Handy–Bessis bounds for a linear rotor in the potential −25 cos θ + 8 cos³θ, with M = 0

A linear rigid rotor at an angle θ to a field has H = J² + V, with V = −25 cos θ + 8 cos³θ, in units of its rotational constant. Its angular momentum about the field is M = 0, and J is not truncated. Bound the lowest level of this sector, E₀.

Bounds, including derived ones, are rounded outwards (lower ones down, upper ones up). Widths and widening factors come from the printed numbers.

Let z = cos θ, with a prime for d/dz. The lowest state has no node, so μₜ = ∫zᵗψ dz are the moments of a positive measure. For a test function h, (H − E)h = R with
  R = (z² − 1)h″ + 2zh′ + (8z³ − 25z − E)h.
At E = E₀, ∫Rψ dz = 0. Taking h = zᵗ gives
  8μₜ₊₃ − 25μₜ₊₁ + [t(t + 1) − E]μₜ − t(t − 1)μₜ₋₂ = 0
With μ₀ = 1, in terms of E, μ₁ and μ₂,
  μ₃ = 0.125E + 3.125μ₁
  μ₄ = −0.25μ₁ + 0.125Eμ₁ + 3.125μ₂
  μ₅ = (16 + 25E + 625μ₁ − 48μ₂ + 8Eμ₂)/64
  μ₆ = (−12E + E² − 302μ₁ + 50Eμ₁ + 625μ₂)/64

Their Hankel matrix must be positive, also when weighted by 1 − z². For instance,
  μ₂μ₄ − μ₃² = (−E² − 50Eμ₁ − 625μ₁² − 16μ₁μ₂ + 8Eμ₁μ₂ + 200μ₂²)/64 ≥ 0
Where that fails, some h has R > 0, which the integral above forbids at E₀. At E = −13.7,
  h = z³ + 10z² + 1.8
  h′ = 3z² + 20z
  h″ = 6z + 20
  R = 8z⁶ + 80z⁵ − 25z⁴ − 209.9z³ + 197z² − 51z + 4.66
R is positive for −1 < z < 1, with minimum 0.19 at z ≈ 0.860. As h > 0 too, the local energy E + R/h exceeds E, and E₀ > −13.7 (Barta).
At E = −13.4,
  h = −z⁵ + 1.3z⁴ + z³ + 1.5z² + 0.76z + 0.254
  h′ = −5z⁴ + 5.2z³ + 3z² + 3z + 0.76
  h″ = −20z³ + 15.6z² + 6z + 3
  R = −8z⁸ + 10.4z⁷ + 33z⁶ − 63.9z⁵ + 24.5z⁴ + 9.932z³ − 5.5z² − 0.646z + 0.4036
R is positive for −1 < z < 1, with minimum 0.013 at z ≈ 0.875. Also h > 0, so E₀ > −13.4.
At E = −12.8,
  h = −z³ − z² − 0.8z
  h′ = −3z² − 2z − 0.8
  h″ = −6z − 2
  R = −8z⁶ − 8z⁵ + 18.6z⁴ + 0.2z³ + 1.2z² − 5.84z + 2
R is positive for −1 < z < 1. Here h changes sign at z = 0. Kept only where h < 0, so that hR < 0, the test function is a trial state of energy below E, so E₀ < −12.8.
At E = −13.26,
  h = z⁵ − 0.7z⁴ − 2.7z³ − z² − 1.48z − 0.14
  h′ = 5z⁴ − 2.8z³ − 8.1z² − 2z − 1.48
  h″ = 20z³ − 8.4z² − 16.2z − 2
  R = 8z⁸ − 5.6z⁷ − 46.6z⁶ + 52.76z⁵ + 32.378z⁴ − 64.322z³ + 26.14z² − 2.8848z + 0.1436
R is positive for −1 < z < 1. Here h changes sign at z ≈ −0.0995, so E₀ < −13.26.
The table has the best bounds found as more moments are used, each with an exactly checked h. Diagonalization guides the search for E. The interval's width is relative to the first excitation energy in this sector, E₁ − E₀ ≈ 10.6.

moments up to | matrix size | E₀ | width | seconds
z⁴ | 3 | [−16.1, 0.1] | 1.5 | 0.03
z⁶ | 4 | [−13.59, −12.99] | 0.057 | 0.03
z⁸ | 5 | [−13.391, −13.28] | 0.010 | 0.04
z¹⁰ | 6 | [−13.3566, −13.3504] | 5.8×10⁻⁴ | 0.04
z¹² | 7 | [−13.35320, −13.35296] | 2.3×10⁻⁵ | 0.04
z¹⁴ | 8 | [−13.353068, −13.353048] | 1.9×10⁻⁶ | 0.05
z¹⁶ | 9 | [−13.3530593, −13.3530591] | 1.9×10⁻⁸ | 0.07

With moments up to z⁶: leaving out the matrix weighted by 1 − z² widens the interval to [−15.1, 14.2], by a factor of 49.

E₀ is concave in the coefficient of z³ in V, with slope ⟨z³⟩. The same method gives E₀ ≥ −13.94884 at 7 and E₀ ≥ −12.770623 at 9. The chords to E₀ ≤ −13.3530591 at 8 put ⟨z³⟩ in [0.582, 0.596], and diagonalization gives 0.589.

Let E* be the lowest level for M = 1. With test functions (1 − z²)^(1/2) h,
  R = (z² − 1)h″ + 4zh′ + (8z³ − 25z + 2 − E)h
  8μₜ₊₃ − 25μₜ₊₁ + [(t + 1)(t + 2) − E]μₜ − t(t − 1)μₜ₋₂ = 0
  μ₃ = −0.25 + 0.125E + 3.125μ₁
  μ₄ = −0.75μ₁ + 0.125Eμ₁ + 3.125μ₂
  μ₅ = (−34 + 25E + 625μ₁ − 96μ₂ + 8Eμ₂)/64
At E = −8.4,
  h = z³ + 1.7z² + 0.8z + 0.35
  h′ = 3z² + 3.4z + 0.8
  h″ = 6z + 3.4
  R = 8z⁶ + 13.6z⁵ − 18.6z⁴ − 11.3z³ + 14.68z² − 3.23z + 0.24
R is positive for −1 < z < 1, with minimum 0.038 at z ≈ 0.138. Also h > 0, so E* > −8.4.
At E = −7.4,
  h = −z³ − 2z² − 1.3z − 0.2
  h′ = −3z² − 4z − 1.3
  h″ = −6z − 4
  R = −8z⁶ − 16z⁵ + 14.6z⁴ + 21z³ − 6.3z² − 6.42z + 2.12
R is positive for −1 < z < 1, with minimum 0.065 at z ≈ 0.405. Here h changes sign at z ≈ −0.220, so E* < −7.4.
Moments up to z¹⁶ put E* in [−8.1353907, −8.1353906], and E* − E₀ in [5.2176684, 5.2176687].